Bounds on the magnetization curve of the mixed-spin (3/2, 1) Heisenberg antiferromagnet on a bond-depleted square lattice, J = (1, 1)

Spins 3/2 (A sites) and 1 (B sites) sit on an infinite square lattice with 1/4 of its bonds removed. Its 2D cell has eight sites (A1 to A4, B1 to B4), and A3(1,0) is A3 shifted by (1,0) cells. Each cell's twelve bonds form two symmetry classes:
class 1, J₁ = 1: A1–B1, A1–B4, A2–B2, A2–B3, A3–B2, A3–B3, A4–B1, A4–B4 (making squares)
class 2, J₂ = 1: A1–A2, A1–A3(1,0), A2–A4(0,1), A3–A4(−1,1) (making squares)
H = Σ J Sᵢ·Sⱼ − h Σ Sᶻᵢ counts each bond once, with ħ = 1. Bound the ground-state energy per site e at every h ≥ 0, and the field h* at which all spins become polarized.

Decimal bounds and ranges are rounded outwards (lower ends down, upper ends up). Gaps come from the rounded bounds.

Let c₁, c₂ be the mean of ⟨S·S⟩ over each class, and m that of ⟨Sᶻ⟩, which by site letter is m = (1/2)m(A) + (1/2)m(B). Then e = c₁ + (1/2)c₂ − hm. A piece with total spin T has Tᶻ ≤ T, so any rising line under its levels, plotted against T, is an operator inequality in Tᶻ. Averaged over the piece's symmetry copies, it holds for these means in any state. S₁, S₂, … are a piece's spins as listed, and a sum of spins shares its letter with its quantum number.

The bond B1–A1 has levels −5/2, −1, 3/2 at T = 1/2, 3/2, 5/2, so c₁ ≥ max[−5/2, (3/2)m(A) + (3/2)m(B) − 13/4, (5/2)m(A) + (5/2)m(B) − 19/4].
The bond A1–A2 has levels −15/4, −11/4, −3/4, 9/4 at T = 0, 1, 2, 3, so c₂ ≥ max[−15/4, 2m(A) − 15/4, 4m(A) − 19/4, 6m(A) − 27/4].
(a) On the three-arm star {A1, B1, B4, A2}, K = S₂+S₃+S₄ and T = S₁+K give S₁·K = (1/2)T(T+1) − (1/2)K(K+1) − 15/8. Its lowest level for each T is −15/4, −21/4, −27/4, −15/4, 1/4, 21/4 at T = 0, 1, 2, 3, 4, 5, and Tᶻ averages to 2m(A) + 2m(B). So
  2c₁ + c₂ ≥ max[−27/4, 6m(A) + 6m(B) − 51/4, 8m(A) + 8m(B) − 63/4, 10m(A) + 10m(B) − 79/4].
(b) On the four-arm star {A1, B1, B4, A2, A3(1,0)}, K = S₂+S₃+S₄+S₅ and T = S₁+K give S₁·K = (1/2)T(T+1) − (1/2)K(K+1) − 15/8. Its lowest level for each T is −9/2, −6, −15/2, −9, −9/2, 1, 15/2 at T = 1/2, 3/2, 5/2, 7/2, 9/2, 11/2, 13/2, and Tᶻ averages to 3m(A) + 2m(B). So
  2c₁ + 2c₂ ≥ max[−9, (27/2)m(A) + 9m(B) − 99/4, (33/2)m(A) + 11m(B) − 117/4, (39/2)m(A) + 13m(B) − 139/4].
(c) On the square {B1, B4, A1, A4} (opposite corners first), K = S₁+S₂, L = S₃+S₄ and T = K+L give K·L = (1/2)T(T+1) − (1/2)L(L+1) − (1/2)K(K+1). Its lowest level for each T is −6, −8, −6, −3, 1, 6 at T = 0, 1, 2, 3, 4, 5, and Tᶻ averages to 2m(A) + 2m(B). So
  4c₁ ≥ max[−8, 4m(A) + 4m(B) − 10, 6m(A) + 6m(B) − 12, 8m(A) + 8m(B) − 15, 10m(A) + 10m(B) − 19].
(d) On the square {A1, A4(0,1), A2, A3(1,0)} (opposite corners first), K = S₁+S₂, L = S₃+S₄ and T = K+L give K·L = (1/2)T(T+1) − (1/2)L(L+1) − (1/2)K(K+1). Its lowest level for each T is −12, −11, −9, −6, −2, 3, 9 at T = 0, 1, 2, 3, 4, 5, 6, and Tᶻ averages to 4m(A). So
  4c₂ ≥ max[−12, 4m(A) − 12, 8m(A) − 13, 12m(A) − 15, 16m(A) − 18, 20m(A) − 22, 24m(A) − 27].

Minimizing e under these, with c₁ ≤ 3/2, c₂ ≤ 9/4, |m(A)| ≤ 3/2 and |m(B)| ≤ 1, gives a broken line:
h | optimal c₁, c₂ | optimal m(A), m(B) | e ≥
0 to 1 | −2, −5/2 | 3/8, 1/8 | −13/4 − (1/4)h
1 to 4 | −3/2, −3 | 0, 1 | −3 − (1/2)h
4 to 5 | −9/8, −11/4 | 1/4, 1 | −5/2 − (5/8)h
5 to 8 | −3/4, −9/4 | 1/2, 1 | −15/8 − (3/4)h
8 to 10 | 3/8, −1/2 | 1, 1 | 1/8 − h
above 10 | 3/2, 9/4 | 3/2, 1 | 21/8 − (5/4)h
As e is concave in h, and its slope is at least −5/4, only the corners need proof, each by a positive combination of the inequalities. For example:
  h = 0: e = (1/2)(c₁ + c₂) + (1/2)c₁ ≥ −9/4 − 1 = −13/4
  h = 5: e = (−m(B)) + (1/2)(2c₁ − 3m(A) − 3m(B)) + (1/2)(c₂ − 2m(A)) ≥ −1 − 3 − 13/8 = −45/8
  h = 10: e = (1/2)(2c₁ + c₂ − 10m(A) − 10m(B)) ≥ −79/8

Trial states give upper bounds. In the cone state the spins have azimuth 0° at A1, 180° at A2, 180° at A3, 0° at A4, 180° at B1, 0° at B2, 0° at B3, 180° at B4 in every cell, and one polar angle θ. So e ≤ −(21/8) sin²θ + (21/8) cos²θ − (5/4)h cos θ, which is least at cos θ = (5/42)h, up to 1.
State 1 has A1, A4, B2 and B3 down and the rest up: c₁ = −3/2, c₂ = −9/4 and m = 0, so e ≤ −21/8.
State 2 has all spins up: c₁ = 3/2, c₂ = 9/4 and m = 5/4, so e ≤ 21/8 − (5/4)h.

The pieces are added one at a time below. Gaps are relative to 2.625, the size of the trial energy at h = 0. The last column is what the inequalities allow once e is at most the trial energy, before that is rounded.
h | e ≥ from bonds | with (a) | with (b) | with (c) | with (d) | e ≤ | gap | m over its saturated value
0 | −4.375 | −3.375 | −3.375 | −3.250 | −3.250 | −2.625 (state 1) | 24% | ≤ 0.48
2 | −4.875 | −4.375 | −4.153 | −4.042 | −4.000 | −2.922 (cone) | 41% | ≤ 0.67
4 | −5.625 | −5.375 | −5.264 | −5.209 | −5.000 | −3.815 (cone) | 45% | 0.11 to 0.81
6 | −6.875 | −6.375 | −6.375 | −6.375 | −6.375 | −5.303 (cone) | 41% | 0.28 to 0.92
8 | −8.375 | −7.875 | −7.875 | −7.875 | −7.875 | −7.386 (cone) | 19% | 0.47 to 1.00

Above h = 10 the lower bound equals the polarized state's energy, so h* ≤ 10. The cone is lower than that state up to h = 42/5. Small tilts εu, with u = −2, 2, 2, −2, 1, −1, −1, 1 on A1, A2, A3, A4, B1, B2, B3, B4, do better. As Σ(uᵢ − uⱼ)² is 72 and 64 by class, they change a cell's energy by ε²/2 times hΣSᵢuᵢ² − ΣJSᵢSⱼ(uᵢ − uⱼ)² = 28h − 252, which is negative for h < 9. So 9.000 ≤ h* ≤ 10.000.